Delsarte–Yudin bounds for 90 axes on ℝP³ with the Riesz repulsion 1/r⁵

N = 90 undirected axes in ℝ⁴ act as classical particles. Two at an angle θ have the distance r = sin θ. (As unit quaternions they are orientations of a rigid body, and θ is half the rotation angle.) The energy E sums 1/r⁵ over all 4005 pairs, and E₀ is its minimum.

Bounds are rounded outwards (lower ones down, upper ones up). Gaps come from the printed bounds, and shares of the gap are rounded so that they add up.

With t = cos²θ, a pair has f(t) = 1/(1 − t)^(5/2). The zonal polynomials of ℝP³ are P₁ = (4t − 1)/3, P₂ = (16t² − 12t + 1)/5, P₃ = (64t³ − 80t² + 24t − 1)/7, P₄ = (256t⁴ − 448t³ + 240t² − 40t + 1)/9, P₅ = (1024t⁵ − 2304t⁴ + 1792t³ − 560t² + 60t − 1)/11, P₆ = (4096t⁶ − 11264t⁵ + 11520t⁴ − 5376t³ + 1120t² − 84t + 1)/13, … By the addition theorem, each structure factor S_k = 1 + (1/45) Σ_pairs P_k(t) is a sum of squares. For h = Σ c_k P_k,
E = 4050 c₀ − 45 h(1) + Σ_pairs (f − h) + 45 Σ_(k≥1) c_k S_k,
so E₀ ≥ 4050 c₀ − 45 h(1) if h ≤ f and c₁, c₂, … ≥ 0.

Where should h touch f? The uniform moments are ⟨t^j⟩ = 1/4, 1/8, 5/64, 7/128, 21/512, 33/1024, 429/16384, … If S₁ to S_m vanished, a particle's 89 partners would have Σ t^j = 90⟨t^j⟩ − 1 = 43/2, 41/4, 193/32, 251/64, 689/256, 973/512, 11113/8192, … up to j = m. Rule m, the Gauss or Radau quadrature for these sums, puts w partners at each root t of a polynomial. As f's derivatives are nonnegative, its Hermite interpolant there is an h ≤ f. Each has c_k ≥ 0, and proves E₀ ≥ 45 Σ w f. The last column is the rule's own 1 + Σ w P_(m+1)(t), which no real configuration can make negative. All entries are calculated from the unrounded t and w.
m | polynomial | t (w) | f(t) | lower bound | S_(m+1)
1 | 178t − 43 | 0.242 (89) | 1.996 | 7994 | −16
2 | t(86t − 41) | 0 (43.9), 0.477 (45.1) | 1.000, 5.049 | 12222 | −10
3 | 128t² − 90t + 7 | 0.089 (63.15), 0.614 (25.85) | 1.263, 10.81 | 16161 | −6.9
4 | t(560t² − 512t + 87) | 0 (28.45), 0.226 (43.62), 0.689 (16.93) | 1.000, 1.895, 18.50 | 19090 | −4.0
5 | 1760t³ − 1920t² + 492t − 17 | 0.041 (44.7), 0.328 (31.23), 0.722 (13.07) | 1.110, 2.697, 24.65 | 20523 | −0.76
6 | t(272t³ − 312t² + 90t − 5) | 0 (13.5), 0.073 (34.65), 0.348 (28.25), 0.726 (12.6) | 1.000, 1.208, 2.913, 25.53 | 20667 | 5.3
At m = 7, 256t⁴ + 224t³ − 480t² + 140t − 5 has a root outside (0, 1). Rule 6 has S₈ = 1.2, S₉ = −3.2, S₁₀ = 3.4, S₁₁ = −0.50, S₁₂ = 2.3.

For an explicit h of degree 5, round the nodes to 0.04, 0.04, 0.33, 0.33, 0.72, 0.72 (doubled where h is tangent). Calculated unrounded and shown to 4 decimals, f's divided differences are
order 0: 1.1074, 1.1074, 2.7215, 2.7215, 24.1049, 24.1049
order 1: 2.884, 5.5658, 10.155, 54.8291, 215.2221
order 2: 9.2477, 15.8247, 114.5491, 411.2642
order 3: 22.6791, 145.183, 760.8079
order 4: 180.1528, 905.3308
order 5: 1066.4382
h = 1.1074 + 2.884(t − 0.04) + 9.2477(t − 0.04)² + 22.6791(t − 0.04)²(t − 0.33) + 180.1528(t − 0.04)²(t − 0.33)² + 1066.4382(t − 0.04)²(t − 0.33)²(t − 0.72)
= 0.8925 + 8.7055t − 106.4363t² + 631.7137t³ − 1376.8471t⁴ + 1066.4382t⁵
= 7.5613 + 42.5747 P₁ + 66.2123 P₂ + 60.7102 P₃ + 35.9522 P₄ + 11.4559 P₅.
Here f − h = (t − 0.04)²(t − 0.33)²(t − 0.72)² f⁽⁶⁾(ξ)/720 ≥ 0, h(1) = 224.4666 and E₀ ≥ 20522.

Rule 6 violates S₉ ≥ 0. Linear programs go further, with h ≤ f proved in interval arithmetic.
degree | k > 6 held at S_k ≈ 0 | nearest shells t (w) with w ≥ 0.01, uncertified | lower bound | next S_k ≤ −0.002 (k ≤ 22) | seconds
9 | 8, 9 | 0.15 (16.08), 0.363 (24.93), 0.728 (12.4) | 20713 | S₁₀ = −1.2 | 0.09
10 | 8, 9, 10 | 0.227 (14.9), 0.385 (19.65), 0.729 (12.19) | 20758 | S₁₃ = −0.93 | 0.09
13 | 8, 9, 10, 13 | 0.236 (14.92), 0.388 (18.93), 0.729 (12.18) | 20760 | S₁₆ = −0.89 | 0.1
16 | 8, 9, 10, 13, 16 | 0.24 (14.78), 0.388 (18.7), 0.729 (12.18) | 20761 | – | 0.09

The best of 1000 numerical descents has, numerically, 32 kinds of site, with t from 0 to 0.777. Its verified energy gives 20761 ≤ E₀ ≤ 21109. Relative to the upper bound, the gap is 62% at degree 1, 42% at 2, 23% at 3, 9.6% at 4, 2.8% at 5, 2.1% at 6, 1.9% at 9, 1.7% at 10, 1.7% at 13 and 1.6% at 16.

Of the remaining gap of 348, Σ (f − h) supplies 54.0% (all shares are uncertified, and from unrounded values). Here the trial's pairs are assigned to the relaxed optimum's nearest shell in t:
r | partners, relaxed | partners, trial | share of gap
0.520 | 12.2 | 12 | 45.5%
0.782 | 18.7 | 18.78 | 8.1%
0.872 | 14.8 | 14.67 | 0.3%
0.965 | 16.1 | 16.07 | 0.1%
0.983 | 20.8 | 17.22 | under 0.1%
1.000 | 6.52 | 10.27 | under 0.1%
The S_k supply 46.0%, with 8.1% from those that the next table leaves out. Forbidding P_k at degree 16 adds the last column to the relative gap. A 0 means zero within the solvers' tolerance.
k | c_k | relaxed S_k | trial S_k | share of gap | loss
1 | 43.0 | 0 | 0.0011 | 0.6% | 76%
2 | 66.4 | 0 | 0.0051 | 4.4% | 56%
4 | 36.3 | 0 | 0.0078 | 3.6% | 20%
5 | 11.7 | 0 | 0.039 | 5.9% | 7.1%
6 | 0 | 0.21 | 0.62 | 0% | 0
7 | 0 | 5.1 | 4.1 | 0% | 0
8 | 2.91 | 0 | 0.47 | 17.8% | 0.28%
9 | 3.00 | 0 | 0.15 | 5.6% | 0.41%

No slack term can exceed the gap, so a ground state has every r ≥ 0.29 (by interval bounds on the last f − h; the trial's least is 0.472) and S₁ ≤ 348/(45c₁) ≤ 0.18.